Anisotropic chiral two-photon Rabi model with a Stark term and a cross-Kerr term: which of two sectors lies lower

A doublet (σz = ±1, σ₊ = σ₋† = |↑⟩⟨↓|) couples to untruncated oscillators a and b. In units of a's quantum,
H = a†a + 1.25b†b + 0.5σz − 0.25σz a†a + 0.1a†a b†b + 0.6(a²σ₊ + a†²σ₋) + 0.4(b†²σ₊ + b²σ₋).
E₁ is the lowest energy among the states that H connects to |0,0,↓⟩ (no quanta in a, none in b), and E₂ the same for |0,0,↑⟩. Enclose E₂ − E₁.

Bounds, which may include a small safety margin, are rounded outwards (lower ones down, upper ones up), and pivots are rounded down. Gaps come from the printed numbers.

First sector. a²σ₊ annihilates |0,0,↓⟩, and b†²σ₊ and a†²σ₋ alternately generate |0,0,↓⟩, |0,2,↑⟩, |2,2,↓⟩, |2,4,↑⟩, |4,4,↓⟩, …. In this chain d(n) = ⟨n|H|n⟩ and β(n) = ⟨n−1|H|n⟩², counting sites from 0.
|2j,2j,↓⟩: d(2j) = 2j + 1.25(2j) − 0.5 + 0.25(2j) + 0.1(2j)² = 0.4j² + 5j − 0.5, β(2j) = 0.36(2j)(2j−1).
|2j,2j+2,↑⟩: d(2j+1) = 2j + 1.25(2j+2) + 0.5 − 0.25(2j) + 0.1(2j)(2j+2) = 0.4j² + 4.4j + 3, β(2j+1) = 0.16(2j+2)(2j+1).
Thus d = −0.5, 3, 4.9, 7.8, 11.1, 13.4, 18.1, 19.8, … and β = 0, 0.32, 0.72, 1.92, 4.32, 4.8, 10.8, 8.96, ….

Second sector. b²σ₋ annihilates |0,0,↑⟩, and a†²σ₋ and b†²σ₊ alternately generate |0,0,↑⟩, |2,0,↓⟩, |2,2,↑⟩, |4,2,↓⟩, |4,4,↑⟩, ….
|2j,2j,↑⟩: d(2j) = 2j + 1.25(2j) + 0.5 − 0.25(2j) + 0.1(2j)² = 0.4j² + 4j + 0.5, β(2j) = 0.16(2j)(2j−1).
|2j+2,2j,↓⟩: d(2j+1) = (2j+2) + 1.25(2j) − 0.5 + 0.25(2j+2) + 0.1(2j+2)(2j) = 0.4j² + 5.4j + 2, β(2j+1) = 0.36(2j+2)(2j+1).
Thus d = 0.5, 2, 4.9, 7.8, 10.1, 14.4, 16.1, 21.8, … and β = 0, 0.72, 0.32, 4.32, 1.92, 10.8, 4.8, 20.16, ….

In the first sector, ψ = (50, −8, 1) has Σψ² = 2565 and Σdψ² = −1250 + 192 + 4.9 = −1053.1, and the links subtract 2(400√0.32 + 8√0.72) ≥ 466.1, so ⟨H⟩ ≤ (−1053.1 − 466.1)/2565 ≤ −0.592. For any weight q > 0, a link can lower the energy by at most qψ(n)² + (β/q)ψ(n−1)², by a completed square. So H ≥ diag R, with R(n) = d(n) − q(n) − β(n+1)/q(n+1) and q(0) = 0. In the second sector, q(2j) = 1.6(2j) and q(2j+1) = 1.6(2j+2) give
R(2j) = 0.4j² + 4j + 0.5 − 1.6(2j) − 0.225(2j+1) = 0.4j² + 0.35j + 0.275,
R(2j+1) = 0.4j² + 5.4j + 2 − 1.6(2j+2) − 0.1(2j+1) = 0.4j² + 2j − 1.3.
Beyond site 3, R(n) ≥ R(4) = 2.575 ≥ x = 0.103, so there the pivots of H − x, eliminated inwards by p(n) = d(n) − x − β(n+1)/p(n+1), are at least q(n). From q(4) = 6.4, rounding down:
p(3): 7.697 − 1.92/6.4 → 7.397
p(2): 4.797 − 4.32/7.397 → 4.212
p(1): 1.897 − 0.32/4.212 → 1.821
p(0): 0.397 − 0.72/1.821 → 0.001
All are positive, so E₂ ≥ 0.103 > −0.592 ≥ E₁.

Conversely, for E₂, ψ = (50, −23, 3, −1) has Σψ² = 3039 and Σdψ² = 1250 + 1058 + 44.1 + 7.8 = 2359.9, and the links subtract 2(1150√0.72 + 69√0.32 + 3√4.32) ≥ 2042.1, so ⟨H⟩ ≤ (2359.9 − 2042.1)/3039 ≤ 0.105. For E₁, q(2j) = 2.5(2j) and q(2j+1) = 1.6(2j+2) give
R(2j) = 0.4j² + 5j − 0.5 − 2.5(2j) − 0.1(2j+1) = 0.4j² − 0.2j − 0.6,
R(2j+1) = 0.4j² + 4.4j + 3 − 1.6(2j+2) − 0.144(2j+1) = 0.4j² + 0.912j − 0.344.
Beyond site 3, R(n) ≥ R(4) = 0.6 ≥ x = −0.594, and from q(4) = 10:
p(3): 8.394 − 4.32/10 → 7.962
p(2): 5.494 − 1.92/7.962 → 5.252
p(1): 3.594 − 0.72/5.252 → 3.456
p(0): 0.094 − 0.32/3.456 → 0.001
Hence 0.695 ≤ E₂ − E₁ ≤ 0.105 + 0.594 = 0.699.

With more digits, and the two gaps' sum relative to the splitting of about 0.697:
last site kept | E₁ | E₂ | both gaps/splitting | decided | time
1 | [−0.5928, −0.5891] | [0.099, 0.118] | 0.033 | yes | 7 ms
2 | [−0.59265, −0.59244] | [0.1040, 0.1060] | 0.0032 | yes | 6 ms
3 | [−0.5926060, −0.5925975] | [0.104328, 0.104401] | 1.2e-4 | yes | 6 ms
4 | [−0.59260505, −0.59260470] | [0.1043491, 0.1043552] | 9.3e-6 | yes | 7 ms
So 0.6969538 ≤ E₂ − E₁ ≤ 0.6969603 from the last row, against 1 without the coupling. The last row's upper states have ⟨a†a⟩ ≈ 0.00140, ⟨b†b⟩ ≈ 0.0536 and ⟨σz⟩ ≈ −0.948, against ⟨a†a⟩ ≈ 0.363, ⟨b†b⟩ ≈ 0.00691 and ⟨σz⟩ ≈ 0.644 (uncertified).

With the couplings scaled by λ:
λ | E₂ − E₁
0.25 | [0.976, 0.977]
0.5 | [0.910, 0.911]
0.75 | [0.813, 0.814]
1 | [0.696, 0.697]
1.25 | [0.569, 0.570]
1.5 | [0.437, 0.438]
2 | [0.162, 0.163]